LiH³⁺ at a bond length of 0.3: a moment bootstrap for the energy, and which identities to add

An electron moves around two fixed nuclei on the z axis: A, of charge 3, at z = −0.15, and B, of charge 1, at z = 0.15. Its distances are a from A and b from B. E is the ground-state energy. In atomic units, without the constant Coulomb energy between A and B,
  H = −∇²/2 + V, with V = −3/a − 1/b.
A large variational calculation gives E ≈ −7.01132 (computed), and the continuum starts at 0. The task is to prove a lower bound without a basis set.

The configurations are |a − b| ≤ 0.3 ≤ a + b. Let c = (a² + b² − 0.09)/(2ab), the cosine of the angle between the directions to A and B. The lowest state is unique and has no nodes, so it is a function of a and b. With Δ = ∇²,
  |∇a|² = 1, |∇b|² = 1, ∇a·∇b = c, Δa = 2/a, Δb = 2/b.

Let ψ be the lowest state, ⟨X⟩ the mean of X with weight |ψ|², and g = ∇ ln ψ. For any function f, ⟨f(H − E)⟩ = 0, which after integrating by parts reads
  ⟨f|g|²/2 + f(V − E) − Δf/4⟩ = 0.
For any vector field Y, integrating by parts gives
  ⟨Y·g + div Y/2⟩ = 0,
where div(h∇v) = ∇h·∇v + hΔv. Here Y and ∇f must stay bounded near the charges, have no jumps, and grow at most like a power, so that no boundary term is left. The bootstrap keeps a few of these identities, forgets that they come from a wave function, and allows any probability distribution of the configuration and of g that satisfies them. The bound is the lowest energy of any allowed distribution. An identity that this distribution already satisfies can't improve it alone. One that it violates may not either, if other distributions tie with it. To prove a bound, add the identities with multipliers, so that f and Y become sums. Completing the square in g gives
  ⟨f(V − E) − Δf/4 + div Y/2 − |Y|²/(2f)⟩ ≤ 0, provided that f ≥ 0.
So if the function in these brackets is nowhere negative with E₀ in place of E, then (E − E₀)⟨f⟩ ≥ 0, and E ≥ E₀. “Proved” means that this was verified rigorously for all configurations by Bernstein subdivision. Proved bounds are rounded down, and the gaps and their percentages come from the bounds and E as printed. Limits are for ε → 0⁺, and a vanishing probability can still add to a mean that is large there. The distributions are rounded, so they meet even the kept identities only to within about 3% of their terms.

Each round scans a list of 21 simple identities for single additions, taking each f with its matching Y. It also looks for groups, by adding all the identities up to some degree and, if they gain, dropping the least useful in turn. It sets aside additions that gain too little, are numerically doubtful, or would bring more than 6 new identities or 17 in all. Of the rest it keeps the one with the largest estimate of ln(old gap/new gap)/(n + 1), even if another has a better bound. Here n is the number of identities added, and the gap is to the computed E. Any other additions shown are picked afterwards, and only if their bounds are worse and don't nearly tie. The tests on the distributions also come afterwards, and play no part in the choice.

Start with (1), (2) and (3):
  (1) f = 1: ⟨|g|²⟩/2 − 3⟨1/a⟩ − ⟨1/b⟩ − E = 0.
  (2) Y = ∇a: ⟨∇a·g⟩ + ⟨1/a⟩ = 0.
  (3) Y = ∇b: ⟨∇b·g⟩ + ⟨1/b⟩ = 0.
With f = 1 and Y = 3∇a + ∇b, E ≥ −8 is proved, which leaves a gap of 0.99 to the computed E.
The allowed distribution with the lowest energy is about this one (computed), which no wave function has:
  probability 1 at a = 0.5, b = 0.8 (on the axis, on the side of A), with g = −3∇a − ∇b
  probability 2.7ε at a = 0.3 + ε, b = ε (at B), with g = −3∇a − ∇b
  probability 2ε at a = ε, b = 0.3 + ε (at A), with g = −3∇a − ∇b

Round 1. Some of the candidate identities, tested on this distribution with E = −8:
  (4) f = a: ⟨a|g|²⟩/2 − ⟨1/a⟩/2 − 3 − ⟨a/b⟩ − E⟨a⟩ = 0.
    Here the left side is 4.00 − 2.00 − 3.00 − 1.44 + 4.00 ≈ 1.56.
  (5) Y = a∇a: ⟨a∇a·g⟩ + 3/2 = 0.
    Here the left side is −2.00 + 1.50 ≈ −0.50.
  (6) Y = a∇b: ⟨a∇b·g⟩ + ⟨a/b⟩ + ⟨c⟩/2 = 0.
    Here the left side is −2.00 + 1.44 + 0.50 ≈ −0.06.
  (7) f = ab: ⟨ab|g|²⟩/2 − ⟨a/b⟩/2 − ⟨b/a⟩/2 − ⟨a⟩ − 3⟨b⟩ − ⟨c⟩/2 − E⟨ab⟩ = 0.
    Here the left side is 3.20 − 0.72 − 1.10 − 0.50 − 2.40 − 0.50 + 3.20 ≈ 1.18.
  (8) Y = ab∇a: ⟨ab∇a·g⟩ + 3⟨b⟩/2 + ⟨ac⟩/2 = 0.
    Here the left side is −1.60 + 1.20 + 0.25 ≈ −0.15.
  (9) Y = ab∇b: ⟨ab∇b·g⟩ + 3⟨a⟩/2 + ⟨bc⟩/2 = 0.
    Here the left side is −1.60 + 0.75 + 0.40 ≈ −0.45.
  (10) f = b: ⟨b|g|²⟩/2 − ⟨1/b⟩/2 − 1 − 3⟨b/a⟩ − E⟨b⟩ = 0.
    Here the left side is 6.40 − 1.98 − 1.00 − 6.60 + 6.40 ≈ 3.22.
  (11) Y = b∇a: ⟨b∇a·g⟩ + ⟨b/a⟩ + ⟨c⟩/2 = 0.
    Here the left side is −3.20 + 2.20 + 0.50 ≈ −0.50.
  (12) Y = b∇b: ⟨b∇b·g⟩ + 3/2 = 0.
    Here the left side is −3.20 + 1.50 ≈ −1.70.
Adding identities to those kept so far would give (computed):
  (4), (5) and (6): E ≥ −7.78
  (7), (8) and (9): no gain (meaning under about 1% of what is left to gain)
  (5), (10), (11) and (12): E ≥ −7.17
Keep (5), (10), (11) and (12). Leaving one of them out would give, for example (computed):
  (5), (10) and (11) alone: E ≥ −7.26
  (10), (11) and (12) alone: E ≥ −7.79
With f = 1 + 0.48b and Y = (2.414 − 0.8a + 3.4b)∇a + (1.39 − 0.8b)∇b, E ≥ −7.175 is proved, which leaves a gap of 0.16.
The allowed distribution with the lowest energy is about this one (computed), which no wave function has:
  probability 0.696 at a = 0.261, b = 0.382 (on the side of A), with g = −2.96∇a − 0.916∇b
  probability 0.2 at a = 0.472, b = 0.172 (on the axis, on the side of B), with g = −2.42∇a − 1.16∇b
  probability 0.1 at a = 1.3, b = 1.6 (on the axis, on the side of A), with g = −3.85∇a − 0.062∇b
  probability 0.004 at a = 0.01, b = 0.29 (between A and B, on the side of A), with g = −2.98∇a − 1.02∇b

Round 2. Some of the candidate identities, tested on this distribution with E = −7.175:
  (6) as above.
    Here the left side is −1.35 + 1.11 + 0.36 ≈ 0.12.
  (7) as above.
    Here the left side is 2.15 − 0.55 − 0.67 − 0.41 − 1.38 − 0.36 + 2.11 ≈ 0.89.
  (9) as above.
    Here the left side is −1.06 + 0.61 + 0.18 ≈ −0.27.
  (8) as above.
    Here the left side is −1.12 + 0.69 + 0.17 ≈ −0.26.
  (4) as above.
    Here the left side is 2.78 − 1.78 − 3.00 − 1.11 + 2.91 ≈ −0.20.
Adding identities to those kept so far would give (computed):
  (6), (7), (8) and (9): E ≥ −7.049
  (6): E ≥ −7.160
  (4) and (6): E ≥ −7.145
Keep (6), (7), (8) and (9). Leaving one of them out would give, for example (computed):
  (6), (7) and (9) alone: E ≥ −7.085
  (6), (7) and (8) alone: E ≥ −7.091
With f = 1 + 0.216b + 0.06ab and Y = (2.75 − 1.11a + 1.6b + 1.3ab)∇a + (0.801 + 1.1a − 0.2b − 1.5ab)∇b, E ≥ −7.05 is proved, which leaves a gap of 0.039.
The allowed distribution with the lowest energy is about this one (computed), which no wave function has:
  probability 0.461 at a = 0.179, b = 0.356 (on the side of A), with g = −2.96∇a − 0.77∇b
  probability 0.44 at a = 0.68, b = 0.71 (on the side of A), with g = −3.18∇a − 0.58∇b
  probability 0.099 at a = 0.334, b = 0.105 (on the side of B), with g = −2.53∇a − 1.07∇b

Round 3. Some of the candidate identities, tested on this distribution with E = −7.05:
  (13) Y = b²∇b: ⟨b²∇b·g⟩ + 2⟨b⟩ = 0.
    Here the left side is −0.910 + 0.974 ≈ 0.064.
  (14) Y = a²∇a: ⟨a²∇a·g⟩ + 2⟨a⟩ = 0.
    Here the left side is −0.837 + 0.830 ≈ −0.007.
Adding identities to those kept so far would give (computed):
  (13): E ≥ −7.043
  (14): E ≥ −7.048
Keep (13). With f = 1 + 0.04b + 0.054ab and Y = (2.7917 − 1.12a + 0.94b + 1.33ab)∇a + (0.679 + 1.2a − 0.3b − 1.7ab + 0.17b²)∇b, E ≥ −7.044 is proved, which leaves a gap of 0.033.
One more round was tried, but did not end in a better proved bound.

With 12 identities, the gap is 3.3% of the first one, and 0.47% of the binding energy.